Temple's bound for an excited level of H₆⁵⁺ as a piece of the face-centred cubic lattice

Nuclei 1–6, each of charge 1, are fixed at (0,0,1), (1,0,0), (1,1,1), (2,0,1), (3,0,0) and (3,1,1), in units of 2/√2. An electron in ℝ³, at distances r₁, …, r₆ from them, has H = −½Δ − 1/r₁ − … − 1/r₆ in atomic units. We enclose the lowest level E that transforms like y+z under Cs, about the centroid, from a trial function's mean ⟨H⟩ and variance σ².

Bounds are rounded outwards (lower ones down, upper ones up), and gaps come from the printed numbers. Each basis's ⟨H⟩ and Eckart's numerator are rounded up, and ρ and Eckart's denominator down.

The point group Cs makes the sites within {2,3} and {5,6} equivalent. The distances, which the sums use unrounded, are
site | to 1 | to 2 | to 3 | to 4 | to 5 | to 6 | others' charge/distance, summed
1 | 0 | 2 | 2 | 2.83 | 4.47 | 4.47 | 1.80
2 | 2 | 0 | 2 | 2 | 2.83 | 3.46 | 2.14
4 | 2.83 | 2 | 2 | 0 | 2 | 2 | 2.35
5 | 4.47 | 2.83 | 3.46 | 2 | 0 | 2 | 1.87

All trial functions below have E's symmetry. If ρ is at most the next level of that symmetry, then ⟨(H−E)(H−ρ)⟩ ≥ 0, so E ≥ ⟨H⟩ − σ²/(ρ − ⟨H⟩) once ⟨H⟩ < ρ. Birman–Schwinger with N Sturmian shells on each of the 6 sites and a bounded tail certifies these floors under the first three such levels:
N | lowest | second | third | time
2 | −3.53 | −3.51 | −2.51 | 20 ms
4 | −2.39 | −2.17 | −1.54 | 30 ms
6 | −2.29 | −1.96 | −1.42 | 70 ms
8 | −2.27 | −1.93 | −1.41 | 0.3 s
11 | −2.259 | −1.908 | −1.408 | 2.9 s
So take ρ = −1.91.

As a first trial function u, add up
4e^(−0.2rᵢ²) + 10e^(−rᵢ²) + 3e^(−6rᵢ²) for i = 2, and its negative for i = 3;
e^(−0.2rᵢ²) + 3e^(−rᵢ²) + e^(−6rᵢ²) for i = 5, and its negative for i = 6.
With T = −½Δ and V = T − H, normalized u has ⟨T⟩ = 1.070, ⟨V⟩ = 3.237, ‖Tu‖² = 2.567, 2⟨Tu,Vu⟩ = 9.711 and ⟨V²⟩ = 12.319. So ⟨H⟩ is in [−2.167, −2.166] and σ² = ‖Hu‖² − ⟨H⟩² ≈ 2.567 − 9.711 + 12.319 − 4.695, from unrounded integrals, is at most 0.481, which gives E ≥ −2.167 − 0.481/0.256 ≥ −4.05.

Now give each site Gaussians with exponents 0.02×2.5ʲ, j = 0–32 for s, 0–16 for p, 0–7 for d and 2–5 for f, and keep their combinations of that symmetry; the interval integrals take 15 s. Temple uses the Ritz vector, and Lehmann's bound is Temple's maximized over the basis, which grows in j or in angular momentum, whichever gives the smaller σ². The split is the percentage of σ² within 0.08 of a site, from 0.08 to 0.8, and beyond 0.8 (uncertified).
basis | size | ⟨H⟩ | σ² ≤ | split | Temple | Lehmann | its gap/(−E)
s, j≤4 | 10 | −2.164 | 0.568 | 34/50/16 | −4.41 | −4.09 | 85%
s, j≤7 | 16 | −2.197 | 0.314 | 68/15/17 | −3.30 | −3.16 | 43%
s, j≤11 | 24 | −2.198 | 0.115 | 40/14/46 | −2.60 | −2.57 | 16%
sp, j≤11 | 120 | −2.253 | 0.0490 | 84/5/11 | −2.40 | −2.38 | 5.6%
sp, j≤16 | 170 | −2.2530 | 0.0124 | 36/18/46 | −2.290 | −2.283 | 1.3%
spd, j≤16 | 282 | −2.2547 | 0.00455 | 91/3/6 | −2.268 | −2.268 | 0.59%
spd, j≤21 | 292 | −2.25471 | 0.000874 | 54/14/32 | −2.2573 | −2.2568 | 0.093%
spdf, j≤21 | 372 | −2.25476 | 0.000441 | 96/1/3 | −2.2561 | −2.2561 | 0.059%
spdf, j≤26 | 382 | −2.254762 | 6.03×10⁻⁵ | 72/8/20 | −2.25494 | −2.25493 | 0.0075%
spdf, j≤32 | 394 | −2.2547621 | 2.06×10⁻⁵ | 17/23/60 | −2.254822 | −2.254814 | 0.0023%
In the last row Temple's bound is 2.06×10⁻⁵/0.345 ≈ 6.0×10⁻⁵ under ⟨H⟩, and beats the Sturmian floor −2.259.

Raising the top exponent from 4.5×10⁶ to 4.4×10⁸ divides σ² by 7.3 and lifts Temple's bound by 0.0012, while the unrounded ⟨H⟩ moves by less than 10⁻⁹. A missing cusp costs variance in proportion to (charge × ψ)² at the site. The best ψ has |ψ| < 0.0001 at {1}, |ψ| = 0.46 at {2,3}, |ψ| < 0.0001 at {4} and |ψ| = 0.20 at {5,6}, which, counting every site, predicts shares of <1%, 84%, <1% and 16%; within 0.08 of the sites, the row spdf, j≤21 has <1%, 85%, <1% and 15%.

Leaving out some of the 394 functions moves the two unrounded bounds as follows:
left out | ⟨H⟩ rises by | Lehmann falls by
j>11 | 3.2×10⁻⁶ | 0.11
exponents up to 0.05 | 2.3×10⁻⁷ | 2.3×10⁻⁶
p | 0.0013 | 0.023
d | 0.00053 | 0.0072
f | 4.3×10⁻⁵ | 0.00076
those on {1} | 8.1×10⁻⁵ | 0.0016
those on {2,3} | 0.047 | 0.042
those on {4} | 0.00051 | 0.010
those on {5,6} | 0.0075 | 0.0043

The second level's floor from N = 2, −3.51, is under E itself and can't serve as ρ. With ρ = −2.17 from N = 4, Temple's last gap would be 0.00024 in place of 6.0×10⁻⁵. Lehmann's method with two levels under ρ = −1.41 gives E ≥ −2.254783. Its floor for the second level of this symmetry, with the second Ritz value, puts that level in [−1.899278, −1.899246], which is [0.355484, 0.355537] above E. By Eckart's inequality, at most (⟨H⟩ − E)/(ρ − E) ≤ 2.1×10⁻⁵/0.344 ≤ 6.2×10⁻⁵ of the last Ritz vector's squared norm lies outside the true state. Altogether −2.254783 ≤ E ≤ −2.2547621.